Proving Temple's hypothesis for ¹Σ⁺, ³Σ⁺ and ³Π in two electrons on charges 3/2 and 1/2 at R = 2 bohr

Two electrons move in the continuum around fixed point charges: X(1) and X(2) are a distance R apart, where R = 2. In atomic units Ĥ = h₁ + h₂ + 1/r₁₂, with h = −∇²/2 − (3/2)/r_X(1) − (1/2)/r_X(2). Energies omit the Coulomb energy among the centres, (3/4)/2 = 0.375. The point group is C∞v, of whose rotations about the z axis only multiples of 45° are used to sort the states. In each of the sectors ¹Σ⁺ (totally symmetric), ³Σ⁺ and ³Π (transforming like x), the levels are E₀ ≤ E₁ ≤ …, with each multiplet counted once. How much repulsion must a bound on E₁ keep for Temple's inequality to bound E₀?

Bounds are rounded outwards (lower ones and ρ down, upper ones up). Gaps and widths come from the printed numbers, and the gaps are rounded up.

For a normalized ψ of K symmetrized correlated Gaussians, λ = ⟨Ĥ⟩ is an upper bound and r = (Ĥ − λ)ψ is the residual. If λ < ρ ≤ E₁, then (Ĥ − E₀)(Ĥ − ρ) ≥ 0, which gives Temple's E₀ ≥ λ − ‖r‖²/(ρ − λ). Even with half its kinetic energy, h is certified to stay above −2.6. So with T the electrons' kinetic energy and any s > 0, Ĥ + c ≥ (T + s)/2 for c = 5.2 + s/2. Dividing the product by Ĥ + c discounts the residual's short wavelengths, and gives the weighted bound E₀ ≥ λ − μ(ρ + c)/(ρ − λ) for a certified μ ≥ 2⟨r|(T + s)⁻¹|r⟩. Both norms are rounded up far enough to cover the rounding of λ.

The states of h below −0.102 are counted by the eigenvalues above 1 of its Birman–Schwinger kernel. Expanding that in 1300 Sturmians, with a bound on the rest, shows that eigenvalue number 31 is at most 0.903, so there are only 30: 10×σ + 6×π + 3×δ + φ. Gaussian orbitals |i⟩ approximate those, and 3×π + 5×σ + δ more allow for correlation. Bounds on their residuals prove h ≥ Σ eᵢ|i⟩⟨i| − 0.102(1 − P), where P projects on all 43. These are the main ones used below, with their radius about the centre of charge, their mean inverse distance from each kind of centre (which shows where they sit) and their e:

orbital | √⟨r²⟩ | ⟨1/r_X(1)⟩ | ⟨1/r_X(2)⟩ | e
1σ | 1.22 | 1.49 | 0.53 | −1.3804
2σ | 2.55 | 0.52 | 0.74 | −0.5765
1π | 3.08 | 0.43 | 0.36 | −0.4467
3σ | 3.94 | 0.41 | 0.26 | −0.4036
4σ | 6.3 | 0.22 | 0.27 | −0.2389
5σ | 5.3 | 0.24 | 0.25 | −0.2326
2π | 5.6 | 0.23 | 0.23 | −0.2252
3π | 7.2 | 0.20 | 0.18 | −0.2064
6σ | 8.3 | 0.19 | 0.14 | −0.1917
4π | 11 | 0.13 | 0.13 | −0.1262
5π | 9.4 | 0.13 | 0.13 | −0.1260
6π | 13 | 0.12 | 0.11 | −0.1183

Without repulsion a configuration has its bare energy, the sum of its e. A state with an electron outside P is only known to lie above −1.3804 − 0.102 = −1.4824, a ceiling on every bound from these orbitals. Bazley's projection restores part of the repulsion: by Cauchy–Schwarz, 1/r₁₂ is at least the operator that is (Q r₁₂ Q)⁻¹ on a set Q of configurations and 0 elsewhere, so that replacement lowers every level. A bound is set either by an eigenvalue of the matrix inside Q or by something left outside. Q starts from the lowest two configurations. Each later step adds the lowest one outside if that holds the bound down, and otherwise the one that gains most at that step. The first few give a certificate: with their bare energies D on a diagonal and a rounded matrix M ≥ Q r₁₂ Q, completing squares in D + M⁻¹ − x leaves as many negative ones as there are eigenvalues below x. That is done with the exact M⁻¹ and shown rounded, without terms under 0.0005, and rounding M and x can leave it a little below the table's row for the same configurations. The conclusions use each table's last row, and not these short certificates. Each table also shows how far below λ the two bounds on E₀ fall with that ρ, rounded up.

¹Σ⁺ has 15·16/2 (σ⊗σ) + 9·10/2 (π⊗π) + 4·5/2 (δ⊗δ) + 1·2/2 (φ⊗φ) = 176 configurations. With K = 256 (42 s), λ = −1.97199813, ‖r‖² = 0.0163, s = 2, c = 6.2 and μ = 2.31×10⁻⁷.

added to Q | its bare energy | ρ set by | ρ | ρ − λ | Temple gap | weighted gap
nothing |  | 1σ 2σ | −1.957 | 0.01499813 | 1.09 | 0.00006536
(1σ)² | −1.3804 − 1.3804 = −2.7608 | 1σ 2σ | −1.957 | 0.01499813 | 1.09 | 0.00006536
1σ 2σ | −1.3804 − 0.5765 = −1.9569 | 1σ 3σ | −1.784 | 0.18799813 | 0.0868 | 0.00000543
1σ 3σ | −1.3804 − 0.4036 = −1.7840 | 1σ 4σ | −1.620 | 0.35199813 | 0.0464 | 0.00000301
1σ 4σ | −1.3804 − 0.2389 = −1.6193 | 1σ 5σ | −1.613 | 0.35899813 | 0.0455 | 0.00000296
1σ 5σ | −1.3804 − 0.2326 = −1.6130 | 1σ 6σ | −1.573 | 0.39899813 | 0.0409 | 0.00000268
1σ 6σ | −1.3804 − 0.1917 = −1.5721 | Q's matrix | −1.564 | 0.40799813 | 0.0400 | 0.00000263
all 176 |  | Q's matrix | −1.546 | 0.42599813 | 0.0383 | 0.00000253

Dropping the repulsion already gives ρ > λ. For the first three, with x = −1.556:

rows of M | rows of M⁻¹, to four decimals | diagonal of D + M⁻¹ − x
1.459  −0.271  −0.376 | 0.7161  0.0684  0.0699 | −0.4887
−0.271  2.599  0.234 | 0.0684  0.3935  −0.0183 | −0.0074
−0.376  0.234  3.625 | 0.0699  −0.0183  0.2843 | 0.0563

The quadratic form is about −0.489(v₁ − 0.140v₂ − 0.143v₃)² + 0.0663(v₃ − 0.129v₂)² + 0.0011v₂². Outside Q nothing is below 1σ 4σ at −1.6193, so E₁ ≥ −1.6193.

³Σ⁺ has 15·14/2 (σ⊗σ) + 9·8/2 (π⊗π) + 4·3/2 (δ⊗δ) = 147 configurations. With K = 256 (37 s), λ = −1.5953056, ‖r‖² = 0.0183, s = 2, c = 6.2 and μ = 1.12×10⁻⁶.

added to Q | its bare energy | ρ set by | ρ | ρ − λ | Temple gap | weighted gap
nothing |  | 1σ 3σ | −1.784 | −0.1886944 | no bound | no bound
1σ 2σ | −1.3804 − 0.5765 = −1.9569 | 1σ 4σ | −1.620 | −0.0246944 | no bound | no bound
1σ 3σ | −1.3804 − 0.4036 = −1.7840 | 1σ 5σ | −1.613 | −0.0176944 | no bound | no bound
1σ 4σ | −1.3804 − 0.2389 = −1.6193 | 1σ 5σ | −1.613 | −0.0176944 | no bound | no bound
1σ 5σ | −1.3804 − 0.2326 = −1.6130 | 1σ 6σ | −1.573 | 0.0223056 | 0.821 | 0.0002324
1σ 6σ | −1.3804 − 0.1917 = −1.5721 | Q's matrix | −1.519 | 0.0763056 | 0.240 | 0.0000688
2σ 3σ | −0.5765 − 0.4036 = −0.9801 | Q's matrix | −1.518 | 0.0773056 | 0.237 | 0.0000679
all 147 |  | Q's matrix | −1.512 | 0.0833056 | 0.220 | 0.0000631

In this order it takes four configurations to lift ρ above λ. For the first four, with x = −1.513:

rows of M | rows of M⁻¹, to four decimals | diagonal of D + M⁻¹ − x
2.91  −0.17  −0.64  0.24 | 0.3534  0.0143  0.0353  −0.0142 | −0.0905
−0.17  3.72  0.22  0.07 | 0.0143  0.2701  −0.0084  −0.0049 | −0.0009
−0.64  0.22  6.17  −0.35 | 0.0353  −0.0084  0.1666  0.0098 | 0.0603
0.24  0.07  −0.35  5.17 | −0.0142  −0.0049  0.0098  0.1948 | 0.0948

The quadratic form is about 0.0948(v₄ − 0.150v₁ − 0.052v₂ + 0.103v₃)² − 0.0926(v₁ − 0.147v₂ − 0.397v₃)² + 0.0739(v₃ − 0.034v₂)² + 0.0007v₂². Outside Q nothing is below 1σ 6σ at −1.5721, so E₁ ≥ −1.5721.

³Π has 15·9 (σ⊗π) + 9·4 (π⊗δ) + 4·1 (δ⊗φ) = 175 configurations. With K = 256 (47 s), λ = −1.508973, ‖r‖² = 0.0271, s = 2, c = 6.2 and μ = 2.32×10⁻⁶. This ψ also reaches ³Φ, which Bazley's bound puts above −1.4824.

added to Q | its bare energy | ρ set by | ρ | ρ − λ | Temple gap | weighted gap
nothing |  | 1σ 2π | −1.606 | −0.097027 | no bound | no bound
1σ 1π | −1.3804 − 0.4467 = −1.8271 | 1σ 3π | −1.587 | −0.078027 | no bound | no bound
1σ 2π | −1.3804 − 0.2252 = −1.6056 | Q's matrix | −1.510 | −0.001027 | no bound | no bound
1σ 3π | −1.3804 − 0.2064 = −1.5868 | 1σ 4π | −1.507 | 0.001973 | 13.8 | 0.005519
1σ 4π | −1.3804 − 0.1262 = −1.5066 | 1σ 5π | −1.507 | 0.001973 | 13.8 | 0.005519
1σ 5π | −1.3804 − 0.1260 = −1.5064 | 1σ 6π | −1.499 | 0.009973 | 2.72 | 0.001094
1σ 6π | −1.3804 − 0.1183 = −1.4987 | ceiling | −1.483 | 0.025973 | 1.05 | 0.000422

In this order it takes three configurations to lift ρ above λ. For the first five, with x = −1.439:

rows of M | rows of M⁻¹, to four decimals | diagonal of D + M⁻¹ − x
3.16  −0.26  −0.86  −0.10  0.00 | 0.3292  0.0159  0.0411  0.0063  0.0003 | −0.0589
−0.26  5.38  0.25  −1.63  −0.31 | 0.0159  0.1964  −0.0044  0.0303  0.0058 | 0.0298
−0.86  0.25  6.82  −0.19  0.02 | 0.0411  −0.0044  0.1520  0.0025  −0.0006 | 0.0042
−0.10  −1.63  −0.19  10.53  0.28 | 0.0063  0.0303  0.0025  0.0998  −0.0021 | 0.0322
0.00  −0.31  0.02  0.28  9.04 | 0.0003  0.0058  −0.0006  −0.0021  0.1109 | 0.0435

The quadratic form is about −0.0589(v₁ − 0.270v₂ − 0.697v₃ − 0.107v₄ − 0.004v₅)² + 0.0435(v₅ + 0.135v₂ − 0.009v₃ − 0.047v₄)² + 0.0333(v₂ + 0.204v₃ + 0.971v₄)² + 0.0315(v₃ + 0.009v₄)² + 0.0015v₄². Outside Q nothing is below 1σ 6π at −1.4987, so E₁ ≥ −1.4987.

Below, E₀ is enclosed by λ and the smallest gap. Separate Ritz calculations bound E₁ from above. The width of E₀'s enclosure is given relative to the ionization energy (the ion's ground energy, from a separate trial function, less this level's upper bound: −1.380 + 1.971 = 0.591 for ¹Σ⁺, −1.380 + 1.595 = 0.215 for ³Σ⁺, −1.380 + 1.508 = 0.128 for ³Π).

sector | leading configurations of E₀ → E₁ (uncertified) | E₀ | width | E₁ | E₁ − E₀
¹Σ⁺ | (1σ)² (87%) → 1σ 2σ (58%) | [−1.97200066, −1.97199813] | 0.00043% | [−1.546, −1.537] | [0.425, 0.436]
³Σ⁺ | 1σ 2σ (84%) → 1σ 3σ (71%) | [−1.5953687, −1.5953056] | 0.029% | [−1.512, −1.510] | [0.083, 0.086]
³Π | 1σ 1π (69%) → not identified | [−1.509395, −1.508973] | 0.33% | [−1.483, −1.436] | [0.025, 0.074]

The second Ritz value of ψ's Gaussians, −1.534 in ¹Σ⁺, is above E₁ and would be a false ρ. The lowest triplet is ³Σ⁺, as the same methods give ³Π ≥ −1.509395 and at least −1.4824 in every other sector.